The binding threshold of a well with an algebraic tail in two dimensions

(a) A particle in two dimensions has H = −∇² + V with V = gP and P = 1/(1 + r²)³ − (5/2)/(1 + r²)⁴ (ħ²/2m = 1). Enclose the coupling g* > 0 above which it has a negative level with angular momentum ℓ = 1.
(b) As in (a), with P = 1/(1 + r²)³ − 3/(1 + r²)⁴.

Bounds are rounded outwards (lower ones down, upper ones up). Gaps and percentages come from the rounded numbers as printed.

(a) Writing ψ = re^(iθ)f(r) makes f a radial function in 4 dimensions, with ∇²f = f″ + 3f′/r and weight r³. Put y = 1/(1 + r²) ∈ (0, 1], so that y′ = −2ry², r² = 1/y − 1 and P = y³ − 5y⁴/2. For real W(r), integrating ‖f′ + Wf‖² by parts gives H = A†A + U, with A = d/dr + W and U = V + div W − W², where div W = W′ + 3W/r. As A†A ≥ 0, H ≥ inf U, and a number lies under U if the difference can be written with no negative term. If U ≥ 0 at some g, nothing binds there or at any smaller g.

At g = 17, W = r(y/2 + 6y²) has
  div W = y + y² + 24y³ and W² = y/4 + 23y²/4 + 30y³ − 36y⁴
  U = 3y/4 − 19y²/4 + 11y³ − 13y⁴/2 = y(y − 1/3)²(20/3 − 13y/2) + y/108 + 5y²/12 ≥ 0
so g* ≥ 17.

At g = 37/2, W = r(3y/2 + 4y² + 7y³/4) has
  div W = 3y + 3y² + 25y³/2 + 21y⁴/2 and W² = 9y/4 + 39y²/4 + 37y³/4 − 29y⁴/4 − 175y⁵/16 − 49y⁶/16
  U = 3y/4 − 27y²/4 + 87y³/4 − 57y⁴/2 + 175y⁵/16 + 49y⁶/16 = y(y − 2/3)²[(49/16)y(y − 1/3)² + (273/16)(y − 3/10)² + 169/4800 + 23y/360] + (847/2160)y(y − 4/11)² ≥ 0
so g* ≥ 37/2.

Take f = (1 + y)φ with φ = y². Averaging over the normalized φ², ⟨yⁿ⁺¹⟩/⟨yⁿ⟩ = (n + 2)/(n + 4), so ⟨y⟩ = 1/2, ⟨y²⟩ = 3/10, ⟨y³⟩ = 1/5, ⟨y⁴⟩ = 1/7, ⟨y⁵⟩ = 3/28 and ⟨y⁶⟩ = 1/12. Then
  kinetic = ⟨16y + 32y² − 12y³ − 36y⁴⟩ = 8 + 48/5 − 12/5 − 36/7 = 352/35
  potential/g = ⟨y³ − y⁴/2 − 4y⁵ − 5y⁶/2⟩ = 1/5 − 1/14 − 3/7 − 5/24 = −61/120
so it binds once g > (352/35)/(61/120) = 8448/427, and g* ≤ 8448/427 < 19.79.

So 18.50 ≤ g* ≤ 19.79, a gap of 6.8% of g* itself. Numerically (uncertified) g* ≈ 19.008. On the same scale the lower bounds 17.00 and 18.50 miss it by 11% and 2.7%, and the upper by 4.1%.

(b) Put y = 1/(1 + r²) ∈ (0, 1], so that y′ = −2ry², r² = 1/y − 1 and P = y³ − 3y⁴.

At g = 12, W = r(y + 5y²) has
  div W = 2y + 2y² + 20y³ and W² = y + 9y² + 15y³ − 25y⁴
  U = y − 7y² + 17y³ − 11y⁴ = y(1 − y)[9(y − 1/3)² + 2y²] ≥ 0
so g* ≥ 12.

At g = 13, W = r(5y/3 + 10y²/3 + 5y³/3) has
  div W = 10y/3 + 10y²/3 + 10y³ + 10y⁴ and W² = 25y/9 + 25y²/3 + 50y³/9 − 50y⁴/9 − 25y⁵/3 − 25y⁶/9
  U = 5y/9 − 5y² + 157y³/9 − 211y⁴/9 + 25y⁵/3 + 25y⁶/9 = y(y − 3/4)²[(y − 1/4)²(125/9 + 25y/9) + 7/72 + 37y/72] + (1/16)y(y − 25/96)² + 1231y/147456 ≥ 0
so g* ≥ 13.

Take f = (1 + y)φ with φ = y². Averaging over the normalized φ², ⟨yⁿ⁺¹⟩/⟨yⁿ⟩ = (n + 2)/(n + 4), so ⟨y⟩ = 1/2, ⟨y²⟩ = 3/10, ⟨y³⟩ = 1/5, ⟨y⁴⟩ = 1/7, ⟨y⁵⟩ = 3/28 and ⟨y⁶⟩ = 1/12. Then
  kinetic = ⟨16y + 32y² − 12y³ − 36y⁴⟩ = 8 + 48/5 − 12/5 − 36/7 = 352/35
  potential/g = ⟨y³ − y⁴ − 5y⁵ − 3y⁶⟩ = 1/5 − 1/7 − 15/28 − 1/4 = −51/70
so it binds once g > (352/35)/(51/70) = 704/51, and g* ≤ 704/51 < 13.81.

So 13.00 ≤ g* ≤ 13.81, a gap of 6.1% of g* itself. Numerically (uncertified) g* ≈ 13.253. On the same scale the lower bounds 12.00 and 13.00 miss it by 9.5% and 1.9%, and the upper by 4.2%.